A two-dimensional donor in a disc with a magnetic field and a Robin wall: local-energy bounds

In effective atomic units, H = ½(−i∇ + A)² − 1/r acts in the 2D continuum region r < 3, with ∂ψ/∂r = 0.25ψ at r = 3. The vector potential A_φ = 0.25r describes a uniform field B = 0.5. States go as e^(imφ). Bound E, the lowest level with m = −2, from both sides. Levels are counted within that sector.

Bounds are rounded outwards (lower ones down, upper ones up). Gaps come from the printed numbers.

Here ½(m/r + A_φ)² = 2/r² − 0.5 + 0.03125r².

Put r = 3x and write the radial function as r² f(x). On 0 < x < 1,
  Hf = [−16x f″ − 80f′ − (96 + 144x − 81x³)f]/(288x).
The boundary condition is f′(1) = −(5/4)f(1). If f > 0 inside, E lies between the extremes of the local energy e = Hf/f (Barta). For e to stay finite, f needs f′(0) = −(6/5)f(0) (the cusp).

Degree 2 allows:
  f = 65 − 78x + 29x²,
  f′ = −78 + 58x,
  f″ = 58,
  288x·Hf = −7440x + 8448x² + 1089x³ − 6318x⁴ + 2349x⁵,
  e = (−2480 + 2816x + 363x² − 2106x³ + 783x⁴)/(6240 − 7488x + 2784x²).
Expand both polynomials in x^j(1 − x)^(4 − j):
j | numerator | denominator | ratio
0 | −2480 | 6240 | −0.3974
1 | −7104 | 17472 | −0.4066
2 | −6069 | 17760 | −0.3417
3 | −2852 | 8064 | −0.3537
4 | −624 | 1536 | −0.4063
The denominators are positive, so f has no other zero and e is a weighted mean of the ratios. Rows 1 and 2 prove −0.4066 ≤ E ≤ −0.3417. Subdivision sharpens that to −0.4063 ≤ E ≤ −0.3662, with e least at x = 1.

Degree 8 does better:
  f = 2180 − 2616x + 914x² + 9x³ + 285x⁴ − 345x⁵ + 115x⁶ + 3x⁷ − 5x⁸,
  f′ = −2616 + 1828x + 27x² + 1140x³ − 1725x⁴ + 690x⁵ + 21x⁶ − 40x⁷,
  f″ = 1828 + 54x + 3420x² − 6900x³ + 3450x⁴ + 126x⁵ − 280x⁶,
  288x·Hf = −238272x + 285936x² − 101820x³ + 7848x⁴ − 44286x⁵ + 35673x⁶ + 13917x⁷ − 27897x⁸ + 10035x⁹ + 243x¹⁰ − 405x¹¹,
  e = (−79424 + 95312x − 33940x² + 2616x³ − 14762x⁴ + 11891x⁵ + 4639x⁶ − 9299x⁷ + 3345x⁸ + 81x⁹ − 135x¹⁰)/(209280 − 251136x + 87744x² + 864x³ + 27360x⁴ − 33120x⁵ + 11040x⁶ + 288x⁷ − 480x⁸).
Expand both polynomials in x^j(1 − x)^(10 − j):
j | numerator | denominator | ratio
0 | −79424 | 209280 | −0.379511
1 | −698928 | 1841664 | −0.379509
2 | −2750212 | 7245120 | −0.379595
3 | −6368552 | 16775520 | −0.379634
4 | −9619602 | 25343616 | −0.379567
5 | −9927921 | 26158272 | −0.379533
6 | −7111304 | 18733824 | −0.379597
7 | −3500825 | 9222528 | −0.379595
8 | −1137470 | 2997504 | −0.379472
9 | −221327 | 583200 | −0.379504
10 | −19676 | 51840 | −0.379552
Rows 3 and 8 prove −0.379634 ≤ E ≤ −0.379472. Subdivision sharpens that to −0.379582 ≤ E ≤ −0.379510, with e least near x = 0.36.

The next level in the sector is Δ ≈ 1.73 higher. Polynomials fitted to flatten e about a numerical solution's energy, checked exactly, give:
degree | lower | upper | gap/Δ | seconds
4 | −0.3840 | −0.3742 | 0.0057 | 0.006
6 | −0.37969 | −0.37940 | 1.7e-4 | 0.01
8 | −0.3795433 | −0.3795373 | 3.5e-6 | 0.01
10 | −0.37954046 | −0.37954034 | 6.9e-8 | 0.02

At E ≈ −0.37954 the eigenfunction's series begins 1 − 1.2x + 0.419x² + 0.00410x³ + 0.129x⁴ − 0.152x⁵, and f/2180 begins 1 − 1.2x + 0.419x² + 0.00413x³ + 0.131x⁴ − 0.158x⁵. The printed f of degree 8 has ⟨r⟩ ≈ 2.403, against 2.403 for the eigenfunction (both uncertified). Its bounds are 4.2e-5 Δ apart, while its mean energy agrees with E to 1e-8 Δ.

Local-energy bounds on the lowest level at five values of m:
m | lower | upper
1 | −0.0130 | −0.0129
0 | −1.9891 | −1.9890
−1 | −0.5130 | −0.5129
−2 | −0.3796 | −0.3795
−3 | −0.1584 | −0.1583
So E lies above the lowest levels of m = 0 and −1, and below every level of m = 1 and −3.